Spectral gap of a quantum graph with 14 vertices and 15 wires

The wires are AB, AC, AI, CD, DF, FM, GH, GI, GJ, HK, HN, IJ of length 1; CE, DL, FG of length 2. The Hamiltonian is −d²/dx², with ψ continuous and outgoing slopes that add up to zero at each vertex, so λ₁ = 0. Bound the gap λ₂. Does deleting a wire raise it or lower it?

Bounds are rounded outwards (lower ones down, upper ones up). Percentages and ratios come from the printed bounds.

Cutting AB, CE, DL, FM, GH, HK or HN disconnects the graph, so rearrangement compares it only with an interval of the same length 18 (Nicaise): λ₂ ≥ π²/324 ≥ 0.0304.

From above, take ψ linear on each wire, with A = −1, B = −1, C = −5, D = −6, E = −8, F = −3, G = 5, H = 10, I = 3, J = 5, K = 11, L = −9, M = −3, N = 11.

wire | ℓ | ∫ψ′² | ∫ψ | ∫ψ²
AB | 1 | 0 | −1 | 1
AC | 1 | 16 | −3 | 31/3
AI | 1 | 16 | 1 | 7/3
CD | 1 | 1 | −11/2 | 91/3
CE | 2 | 9/2 | −13 | 86
DF | 1 | 9 | −9/2 | 21
DL | 2 | 9/2 | −15 | 114
FG | 2 | 32 | 2 | 38/3
FM | 1 | 0 | −3 | 9
GH | 1 | 25 | 15/2 | 175/3
GI | 1 | 4 | 4 | 49/3
GJ | 1 | 0 | 5 | 25
HK | 1 | 1 | 21/2 | 331/3
HN | 1 | 1 | 21/2 | 331/3
IJ | 1 | 4 | 4 | 49/3
all | 18 | 118 | −1/2 | 1870/3

With its mean removed, λ₂ ≤ 118/(1870/3 − (−1/2)²/18) = 8496/44879 ≤ 0.1894.

On all such functions, ∫ψ′² − 0.18∫ψ² has the diagonal (2.82, 0.94, 2.26, 2.26, 0.38, 2.26, 3.2, 2.82, 2.82, 1.88, 0.94, 0.38, 0.94, 0.94) and the off-diagonals −1.03 for ℓ = 1 and −0.56 for ℓ = 2. Of its pivots 2.82, 0.564, 1.63, 1.61, 0.110, 1.14, 2.92, 2.46, −0.472, 7.02, 0.557, 0.320, 0.593, 0.037, one is negative, so these functions' gap exceeds 0.18. The rest of a general ψ vanishes at the vertices, adds its energy without a cross term, and costs at least π²/4. By Cauchy–Schwarz, 1/λ₂ ≤ 1/0.18 + 4/π², so λ₂ ≥ 0.1677. Dividing the wires into equal elements, the same two arguments give:

length | nodes | lower | upper | width/upper | time
1 | 17 | 0.1812 | 0.1846 | 1.8% | 1 ms
1/2 | 35 | 0.18167 | 0.18252 | 0.47% | 2 ms
1/4 | 71 | 0.18178 | 0.18200 | 0.12% | 4 ms
1/8 | 143 | 0.181814 | 0.181868 | 0.030% | 10 ms

On a wire of length ℓ, a solution of energy k² is fixed by its end values, which allows an exact count. The number of levels below k² is Σ⌊kℓ/π⌋ plus the number of negative Gaussian pivots of the vertex matrix with diagonal Σ cot kℓ and off-diagonals −1/sin kℓ.

Here every kℓ is below π, so only the pivots count.

k | pivots, A to N | count
0.4264 | 6.60, 1.32, 3.80, 3.74, 0.218, 2.33, 6.72, 5.73, −3.21, 8.37, 1.27, 0.703, 1.34, 9.4×10⁻⁵ | 1
0.42641 | 6.60, 1.32, 3.80, 3.74, 0.218, 2.33, 6.72, 5.73, −3.22, 8.37, 1.27, 0.703, 1.34, −1.6×10⁻⁵ | 2

The count alone gives 0.1818169 ≤ λ₂ ≤ 0.1818255, and its lower bound is 6.0 times the first one.

Deleting a wire removes both a connection and some length. The same count is repeated for each wire that lies on a loop.

deleted | trial ψ at its vertices | new λ₂ ≥ | new λ₂ ≤ | change of midpoint
FG | −3, 5 | 0.091298 | 0.091300 | −50%
AC | −1, −5 | 0.079431 | 0.079432 | −56%
AI | −1, 3 | 0.075065 | 0.075067 | −59%
DF | −6, −3 | 0.090939 | 0.090940 | −50%
GI | 5, 3 | 0.16598 | 0.16599 | −8.7%
IJ | 3, 5 | 0.17720 | 0.17721 | −2.5%
CD | −5, −6 | 0.090992 | 0.090993 | −50%
GJ | 5, 5 | 0.18536 | 0.18537 | +1.9%

Among these, the largest rise is 1.9%, for GJ, and the largest fall is 59%, for AI.